A spin-4 Bose gas with collision energies 8, 0, 4, 3, 2: bounds for all particle numbers

N bosons of spin f = 4 share one spatial mode, so each has 9 states. With n_F the number of pairs of total spin F = 0, 2, 4, 6, 8,
H = 8 n₀ + 4 n₄ + 3 n₆ + 2 n₈.
Bound the ground-state energy E_N for every N, and the energy per pair e = lim 2E_N/N².

Bounds are rounded outwards (lower ones down, upper ones up). Gaps and percentages come from the printed numbers.

The energy per pair is linear in the fractions x_F of pairs with each F, and any condensate bounds it from above. In one Zeeman state the x_F are squared Clebsch–Gordan coefficients, and the energies are about 2 for |4⟩, 2.467 for |3⟩, 2.884 for |2⟩, 2.139 for |1⟩ and 2.904 for |0⟩. The lowest has x = (0, 0, 0, 0, 1). Among all superpositions of two Zeeman states, the following have the two lowest interior minima. The state √p |2⟩ + √(1 − p) |0⟩ has (2062/715) p² + (8720/3003) (1 − p)² + (2928/1001) p(1 − p), which is at most 2.179 at p = 0.503. The state √p |3⟩ + √(1 − p) |−2⟩ has (37/15) p² + (2062/715) (1 − p)² + (2709/715) p(1 − p), which is at most 2.257 at p = 0.634. A search over all 9 amplitudes finds nothing below the best of these, so e ≤ 2.000, with x ≈ (0, 0, 0, 0, 1.000).

For k = 1, …, 8, the rank-k multipole's square, N + 2 Σ R_k(F) n_F with the 6j symbol R_k(F) = 9{4 4 F; 4 4 k}, isn't negative. So G_k = Σ R_k(F) x_F ≥ −1/(N − 1), which tends to 0. Minimizing over the x_F under such conditions bounds e from below. Start from e ≥ 0 at x₂ = 1, and each time impose the violated one that gains most. Bounds come from the unrounded minima.
1. G₆ = (2860 x₀ − 1469 x₂ + 1030 x₄ + 601 x₆ + 16 x₈)/2860 is −0.514 there. Imposing G₆ ≥ 0 gives e ≥ 1.978, at x₂ ≈ 0.011 and x₈ ≈ 0.989. In its place, G₁ (which was −0.85) would give 1.030, G₃ (which was −0.22) would give 0.920 and G₄ (which was −0.15) would give 0.879.
All 8 now hold. As Σ x_F = 1,
8 x₀ + 4 x₄ + 3 x₆ + 2 x₈ = 2938/1485 + (104/27) G₆ + (358/165) x₀ + (314/495) x₄ + (7/33) x₆,
so for every N, (2938/1485) N(N − 1) − (104/27) N ≤ 2E_N ≤ 2 N(N − 1).

Unrounded, the best condensate has G₁ ≈ 0.80, G₂ ≈ 0.51, G₃ ≈ 0.25, G₄ ≈ 0.098, G₅ ≈ 0.028, G₆ ≈ 0.0056, G₇ ≈ 0.00070, G₈ ≈ 4.1×10⁻⁵. Its excess of 0.022 over 1.978 comes from the certificate's terms (multiplier times value in the unrounded state), led by (104/27)·0.00559 for G₆ (98%). The other 2% is rounding.

Any q of the bosons have at least the q-particle ground energy, so that energy per pair also bounds e. It can be taken for the plain H, or after subtracting the best multiples of the G_k.
q | levels | e ≥, plain | e ≥, with G_k | gap | time
2 | 5 | 0.000 | 1.978 | 3.7% | <1 ms
3 | 13 | 1.231 | 1.980 | 3.3% | 40 ms
4 | 33 | 1.339 | 1.981 | 3.2% | 0.1 s
6 | 151 | 1.696 | 1.985 | 2.5% | 0.2 s
8 | 526 | 1.820 | 1.988 | 2.0% | 0.5 s
Gaps are shares of 13/5 − 2.000, the gain over the mean pair energy. So 1.988 ≤ e ≤ 2.000, with the lower bound from the row q = 8, whose own certificate isn't printed.

At finite N, the bounds on E_N are:
N | ≥ (same certificate) | ≥ (linear program at this N) | ≤ (diagonalization) | ≤ (condensate)
6 | 18.1 | 18.1 | 25.5 | 30.0
8 | 39.9 | 39.9 | 51.0 | 56.0
9 | 53.8 | 53.8 | 67.5 | 72.0
12 | 107.4 | 107.4 | 128.8 | 132.0
16 | 206.5 | 206.5 | 240.0 | 240.0